Random isotopes in a harmonic body-centred cubic lattice: the zero-point energy

Atoms of mass 1 on the infinite body-centred cubic lattice have one displacement x each. A site has 8 neighbours. A bond costs ½K(x_i − x_j)², with K = 1. Independently, with probability 1/2, each atom has its mass multiplied by 1/2.
Bound the quantum ground-state energy per atom, e, with ħ = 1.

Bounds and ranges, including those in percent, are rounded outwards (lower ends down, upper ends up). Gaps and other percentages come from the printed bounds.

Let ξ = 1 or 2 be the factor on an atom's inverse mass, so that ξ_k = ⟨ξᵏ⟩ = 3/2, 5/2, 9/2, 17/2, 33/2. With D the force-constant matrix in mass-weighted coordinates, e = ½ tr √D per atom. This is 1.387305 to 1.387345 if every ξ = 1, and 1.961946 to 1.962002 if every ξ = 2. It is jointly concave in the ξ's and, as a trace norm, jointly convex in their square roots. By Jensen's inequality, the uniform crystal with ξ = 3/2 gives e ≤ 1.69915, and that with ξ = 1.457 ≤ ⟨√ξ⟩² gives e ≥ 1.67456. The latter is also the energy of two pure domains, up to rounding, and in that form e ≥ 1/2 × 1.387305 + 1/2 × 1.961946 ≥ 1.67462.

At most μ₀ = 1 mode per atom can have ω > 0. The moments μ_k = tr Dᵏ per atom are sums over closed walks on the atoms. Staying has the weight 8/m, and stepping along a bond −K/m. Using one atom j times brings a factor ξ_j:
μ₁ = 8ξ₁ = 12
μ₂ = 64ξ₂ + 8ξ₁² = 178
μ₃ = 512ξ₃ + 192ξ₁ξ₂ = 3024
μ₄ = 4096ξ₄ + 2048ξ₁ξ₃ + 1032ξ₂² + 112ξ₁²ξ₂ + 96ξ₁⁴ = 56206
μ₅ = 32768ξ₅ + 20480ξ₁ξ₄ + 20800ξ₂ξ₃ + 2240ξ₁²ξ₃ + 2240ξ₁ξ₂² + 3840ξ₁³ξ₂ = 1111872

Now 2e sums ω over the modes, and μ_k sums ω²ᵏ. By Hölder's inequality, e ≤ ½√(μ₀μ₁) ≤ 1.7321 and e ≥ ½√(μ₁³/μ₂) ≥ 1.5578. Polynomials that are nonnegative for ω ≥ 0 and have no odd power beyond ω, summed over the modes, do better:
(ω − 3)²(ω − 4)²(ω² + 14ω + 61) = ω⁶ − 62ω⁴ + 2245ω² − 8232ω + 8784 ≥ 0, so 16464e ≤ 8784μ₀ + 2245μ₁ − 62μ₂ + μ₃, or e ≤ 1.6832.
ω(ω − 3)²(ω − 5)²(79ω³ + 1264ω² + 7201ω + 15360) = 79ω⁸ − 5597ω⁶ + 145549ω⁴ − 2066175ω² + 3456000ω ≥ 0, so 6912000e ≥ 2066175μ₁ − 145549μ₂ + 5597μ₃ − 79μ₄, or e ≥ 1.6451.

Such polynomials with n double roots need the moments up to μ_2n, and the best roots are Gauss nodes. The moments are exact, from an expansion in the fluctuations of ξ with the listed number of terms.
n | μ_2n/μ_(2n−1) | terms | e ≥ | e ≤ | gap/upper bound | seconds from n − 1 to n
2 | 18.6 | 468 | 1.6535 | 1.6817 | 1.7% | 0.004
3 | 20.7 | 5020 | 1.6685 | 1.6772 | 0.52% | 0.02
4 | 22.1 | 50352 | 1.6723 | 1.6760 | 0.22% | 0.1
5 | 23.1 | 485240 | 1.67386 | 1.67554 | 0.10% | 1
The moments haven't caught up with the lower bound from uniform crystals, and 1.67462 ≤ e ≤ 1.67554.

The random mixture lies at most 0.055% above two pure domains. At other probabilities, with n = 4 or the domains for the lower bound:
probability | μ₁ | μ₂ | e ≥ | e ≤ | excess over domains
0.1 | 8.8 | 92.88 | 1.44476 (domains) | 1.44560 | at most 0.058%
0.25 | 10 | 124.5 | 1.53096 (domains) | 1.53208 | at most 0.073%
0.75 | 14 | 232.5 | 1.81828 (domains) | 1.81942 | at most 0.063%
0.9 | 15.2 | 265.68 | 1.90448 (domains) | 1.90533 | at most 0.045%